A sum of squares for the Ising model in a tilted field on a star with five arms

Each site has a spin ½ with Pauli matrices X, Y, Z, and a string is a product of these. Enclose the lowest eigenvalue E₀ of
  (a) H = 3Z₁Z₂ + 3Z₁Z₃ + 3Z₁Z₄ + 3Z₁Z₅ + 3Z₁Z₆ − 2X₁ − 2X₂ − 2X₃ − 2X₄ − 2X₅ − 2X₆ − Z₁ − Z₂ − Z₃ − Z₄ − Z₅ − Z₆
  (b) H = −3Z₁Z₂ − 3Z₁Z₃ − 3Z₁Z₄ − 3Z₁Z₅ − 3Z₁Z₆ − X₁ − X₂ − X₃ − X₄ − X₅ − X₆ − Z₁ − Z₂ − Z₃ − Z₄ − Z₅ − Z₆

Bounds are rounded outwards (lower ones down, upper ones up). Unless stated otherwise, percentages come from the rounded numbers as printed.

(a) Giving each term its own lowest eigenvalue, E₀ ≥ −33. The aim is to write the energy as a constant plus squares A†A, whose means cannot be negative. H is unchanged by the site permutations (2 3 4 5 6) and (2 3). Average the ground state over the group that these generate, and write ≃ between operators that then have equal means. Then H ≃ 15Z₁Z₂ − 2X₁ − 10X₂ − Z₁ − 5Z₂. In A†A, two strings with real coefficients leave a cross term only if they commute, and a relative factor i reverses that. Take
  A₁ = 1 − 10X₁ + 8iY₁ + iZ₁Y₂ + 3iZ₁Y₄
    A₁†A₁ = 175 − 20X₁ + 160Z₁ − 20Y₁Y₂ − 60Y₁Y₄ + 6Y₂Y₄ ≃ 175 − 20X₁ + 160Z₁ − 80Y₁Y₂ + 6Y₂Y₃
  A₂ = 2 − 6Z₁ − 9Z₃ + iY₁ + 4iY₃
    A₂†A₂ = 138 − 24Z₁ − 36Z₃ + 108Z₁Z₃ − 12X₁ − 72X₃ + 8Y₁Y₃ ≃ 138 − 24Z₁ − 36Z₂ + 108Z₁Z₂ − 12X₁ − 72X₂ + 8Y₁Y₂
Let W = A₁†A₁ + 10A₂†A₂, and compare it with the energy term by term:
operator | coefficient in W | in 72H
Z₁Z₂ | 10·108 = 1080 | 1080
X₁ | −20 + 10·(−12) = −140 | −144
X₂ | 10·(−72) = −720 | −720
Z₁ | 160 + 10·(−24) = −80 | −72
Z₂ | 10·(−36) = −360 | −360
Y₁Y₂ | −80 + 10·8 = 0 | 0
Y₂Y₃ | 6 | 0
1 | 175 + 10·138 = 1555 | 0
So 72H ≃ W − 1555 − 4X₁ + 8Z₁ − 6Y₂Y₃. As ⟨W⟩ ≥ 0 and no string's mean exceeds 1 in size, E₀ ≥ (−1555 − 4 − 8 − 6)/72 = −1573/72 ≥ −21.8473.

For an upper bound, take these blocks side by side (unnormalized, with Z = 1 on ↑):
  4|↓↑⟩ + |↓↓⟩ on sites 1 and 2, with ⟨X₁⟩ = 0, ⟨Z₁⟩ = −1, ⟨X₂⟩ = 8/17, ⟨Z₂⟩ = 15/17, ⟨Z₁Z₂⟩ = −15/17
  4|↑⟩ + |↓⟩ on site 3, with ⟨X₃⟩ = 8/17, ⟨Z₃⟩ = 15/17
  4|↑⟩ + |↓⟩ on site 4, with ⟨X₄⟩ = 8/17, ⟨Z₄⟩ = 15/17
  4|↑⟩ + |↓⟩ on site 5, with ⟨X₅⟩ = 8/17, ⟨Z₅⟩ = 15/17
  4|↑⟩ + |↓⟩ on site 6, with ⟨X₆⟩ = 8/17, ⟨Z₆⟩ = 15/17
A term's mean is the product of its parts' means in the blocks. This gives ⟨H⟩ = 3·(−15/17) + 3·(−1)·(15/17) + 3·(−1)·(15/17) + 3·(−1)·(15/17) + 3·(−1)·(15/17) − 2·(8/17) − 2·(8/17) − 2·(8/17) − 2·(8/17) − 2·(8/17) + 1 − 15/17 − 15/17 − 15/17 − 15/17 − 15/17 = −363/17 ≤ −21.3529.

Hence −21.8473 ≤ E₀ ≤ −21.3529, a gap of 2.3% of the trial energy's depth below the spectrum's mean (at 0). Numerically (uncertified) E₀ ≈ −21.5335, so the lower bound has 63% of the slack. Of the unrounded lower bound's slack in the ground state, in shares rounded to add up, the squares in turn hold 55%, 3%, and the leftover terms 42%.

(b) Term by term, E₀ ≥ −27. Average as before. Then H ≃ −15Z₁Z₂ − X₁ − 5X₂ − Z₁ − 5Z₂. Take
  A₁ = 12 − 12Z₁Z₄ − X₁ + 4iZ₁Y₄
    A₁†A₁ = 305 − 288Z₁Z₄ − 24X₁ − 96X₄ − 8Y₁Y₄ ≃ 305 − 288Z₁Z₂ − 24X₁ − 96X₂ − 8Y₁Y₂
  A₂ = 9 − 2X₆ − 9Z₆ + 3iY₁ − 3iY₁Z₆
    A₂†A₂ = 184 − 36X₆ − 180Z₆ + 12Y₁Y₆ ≃ 184 − 36X₂ − 180Z₂ + 12Y₁Y₂
Let W = 3A₁†A₁ + 2A₂†A₂:
operator | in W | in 72H
Z₁Z₂ | 3·(−288) = −864 | −1080
X₁ | 3·(−24) = −72 | −72
X₂ | 3·(−96) + 2·(−36) = −360 | −360
Z₁ | 0 | −72
Z₂ | 2·(−180) = −360 | −360
Y₁Y₂ | 3·(−8) + 2·12 = 0 | 0
1 | 3·305 + 2·184 = 1283 | 0
So 72H ≃ W − 1283 − 216Z₁Z₂ − 72Z₁. Thus E₀ ≥ (−1283 − 216 − 72)/72 = −1571/72 ≥ −21.8195.

For an upper bound, take these blocks side by side:
  7|↑↑↑⟩ + |↑↑↓⟩ + |↑↓↑⟩ on sites 1, 3 and 5, with ⟨X₁⟩ = 0, ⟨Z₁⟩ = 1, ⟨X₃⟩ = ⟨X₅⟩ = 14/51, ⟨Z₃⟩ = ⟨Z₅⟩ = ⟨Z₁Z₃⟩ = ⟨Z₁Z₅⟩ = 49/51
  7|↑⟩ + |↓⟩ on site 2, with ⟨X₂⟩ = 7/25, ⟨Z₂⟩ = 24/25
  7|↑⟩ + |↓⟩ on site 4, with ⟨X₄⟩ = 7/25, ⟨Z₄⟩ = 24/25
  7|↑⟩ + |↓⟩ on site 6, with ⟨X₆⟩ = 7/25, ⟨Z₆⟩ = 24/25
This gives ⟨H⟩ = −3·(24/25) − 3·(49/51) − 3·(24/25) − 3·(49/51) − 3·(24/25) − 7/25 − 14/51 − 7/25 − 14/51 − 7/25 − 1 − 24/25 − 49/51 − 24/25 − 49/51 − 24/25 = −9178/425 ≤ −21.5952.

Hence −21.8195 ≤ E₀ ≤ −21.5952, a gap of 1.0% of the trial energy's depth below the spectrum's mean (at 0). Numerically E₀ ≈ −21.6481, so the lower bound has 76% of the slack. The squares hold 33%, 10%, and the leftover terms 57%.